TM gap above band 4 of a rectangular photonic crystal of round rods, with plane group p2gg

Light in the plane of an infinite crystal obeys −∇²E = (2πν)² εE, for the field perpendicular to the plane, where ν is 1 over the vacuum wavelength. The cell is spanned by perpendicular vectors of lengths 1 and 1.5. With centres in fractional coordinates, ε = 12 in discs of radius 0.12 centred at (0.15, 0.65), (0.35, 0.15), (0.65, 0.85) and (0.85, 0.35); and ε = 2 elsewhere. Bound max ν₄(k) and min ν₅(k) over the Brillouin zone.

Bounds, including that on |k|, are rounded outwards (lower ones down, upper ones up). So are the percentages that bound gap/midgap, which come from the printed bounds on ν.

Wave vectors are listed in the reciprocal basis, so exp(2πi G·r) is periodic for integers G = (h, j), and |G|² = h² + (4/9)j². The discs fill f = 4×π×0.12²/1.5 ≈ 0.1206 of the cell. So ε has mean 3.206 and Fourier coefficients 10 × f F S, where F = 2J₁(x)/x at x = 2π|G| × radius, and S is the mean of exp(−2πi G·r) over the centres. These are the first few, with each entry calculated from unrounded values:

G | G² | x | F | S | coefficient
(0, 1) | 4/9 | 0.50 | 0.969 | 0 | 0
(1, 0) | 1 | 0.75 | 0.931 | 0 | 0
(1, 1) | 13/9 | 0.91 | 0.901 | −0.345 | −0.375
(0, 2) | 16/9 | 1.01 | 0.879 | −0.309 | −0.328
(1, 2) | 25/9 | 1.26 | 0.815 | −0.769 | −0.757
(2, 0) | 4 | 1.51 | 0.741 | −0.309 | −0.276
(0, 3) | 4 | 1.51 | 0.741 | 0 | 0

Write [g] for a function's matrix in the kept plane waves. Ritz's method, with [ε], gives upper bounds. By Cauchy–Schwarz, multiplication by a positive g is at least the operator that is [1/g]⁻¹ on those waves and 0 on the rest. Apply that to g = c − ε, with a constant c > 12. The omitted waves then decouple and see ε = c. So replacing [ε] by c − [1/g]⁻¹ gives lower bounds, so long as each omitted wave has |k + G|² ≥ cν².

Symmetry and time reversal leave 1/4 of the zone, a quadrilateral with corners Γ = (0, 0), Y = (0, 1/2), X = (1/2, 0) and S = (1/2, 1/2). There |k| ≤ 0.60093, so c = (least omitted |G| − 0.60093)²/0.67², rounded down, serves up to ν = 0.67. Where a coarse search puts the edges:

waves | next G² | c | ν₄ at Γ | ν₅ at (3/8, 0) | time
15 | 4 | 4.36 | ≤ 0.465, no lower bound | ≤ 0.539, no lower bound | 4 ms
47 | 97/9 | 16 | [0.418, 0.446] | [0.497, 0.534] | 13 ms
133 | 256/9 | 49.8 | [0.4395, 0.4435] | [0.5274, 0.5298] | 51 ms
349 | 676/9 | 144 | [0.44249, 0.44319] | [0.52900, 0.52949] | 0.4 s

With 349 waves, the symmetry points and corners have:

k | vacuum ν² | ν₄ | ν₅
Γ | 0, 4/9 (×2), 1 (×2) | [0.442, 0.444] | [0.573, 0.574]
Y | 1/9 (×2), 1 (×2), 10/9 (×4) | [0.431, 0.433] | [0.628, 0.629]
X | 1/4 (×2), 25/36 (×4) | [0.386, 0.388] | [0.536, 0.538]
S | 13/36 (×4), 5/4 (×4) | [0.335, 0.336] | [0.581, 0.582]

The quadratic form is convex in k. So on a triangle, the top Ritz value in the centre's four lowest states is greatest at a corner, and bounds ν₄ from above. Five triangles give ν₄ ≤ 0.4720, as the worst cell keeps the better bound that the same test gave on a larger cell, from which it was cut:

corners | its ν there | bound kept from a larger cell
Γ, Y, (1/4, 1/4) | 0.4549, 0.4511, 0.4284 | –
Γ, (1/4, 0), (1/4, 1/4) | 0.4662, 0.4108, 0.4269 | –
(1/4, 0), X, (1/4, 1/4) | 0.4110, 0.4103, 0.4181 | –
(1/4, 1/4), Y, S | 0.4192, 0.4805, 0.3714 | 0.4720 on Γ, Y, S
(1/4, 1/4), X, S | 0.4259, 0.4186, 0.3553 | –

For ν₅, take the lower-bound form, replace it by its tangent in k at the centre, and add a large penalty, of rank four, on its own four lowest states there. The least eigenvalue is then at most ν₅², and concave in k, so it's least at a corner. Five triangles give ν₅ ≥ 0.5025:

corners | its ν there
Γ, Y, (1/4, 1/4) | 0.5504, 0.6113, 0.5375
Γ, (1/4, 0), (1/4, 1/4) | 0.5557, 0.5349, 0.5374
(1/4, 0), X, (1/4, 1/4) | 0.5324, 0.5083, 0.5422
(1/4, 1/4), Y, S | 0.5461, 0.5918, 0.5397
(1/4, 1/4), X, S | 0.5352, 0.5025, 0.5599

Now bisect the worst cell repeatedly, each half keeping its parent's bound if that is better.

triangles | max ν₄ ≤ | min ν₅ ≥ | gap/midgap ≥ | time
2 + 2 | 0.5038 | 0.4825 | not proved | 0.2 s
5 + 5 | 0.4720 | 0.5025 | 6.2% | 0.5 s
20 + 20 | 0.4455 | 0.5278 | 16.9% | 2.3 s
80 + 80 | 0.4432 | 0.5287 | 17.5% | 9.8 s

So 0.4432 < ν < 0.5287 has no TM mode. Conversely ν₄ ≥ 0.44249 at Γ and ν₅ ≤ 0.5294 at (13/32, 0), which encloses both edges and limits the ratio to 17.9%. Before rounding, the cutoff's uncertainty in those two levels makes up 91% of the enclosures' combined width. Those two Ritz states hold 84% and 21% of their electric energy where ε = 12.

TE modes fill this gap: band 4 runs from below 0.399 at S to above 0.619 at Y.

With 147 waves and other sizes:

radius | max ν₄ | min ν₅
0.105 | [0.466, 0.473] | [0.540, 0.545]
0.115 | [0.446, 0.453] | [0.531, 0.535]
0.125 | [0.429, 0.436] | [0.520, 0.525]
0.135 | [0.414, 0.420] | [0.508, 0.513]

Raising ε anywhere lowers every frequency, so 0.473 < ν < 0.508 stays free of TM modes even if each radius errs independently by up to 0.015.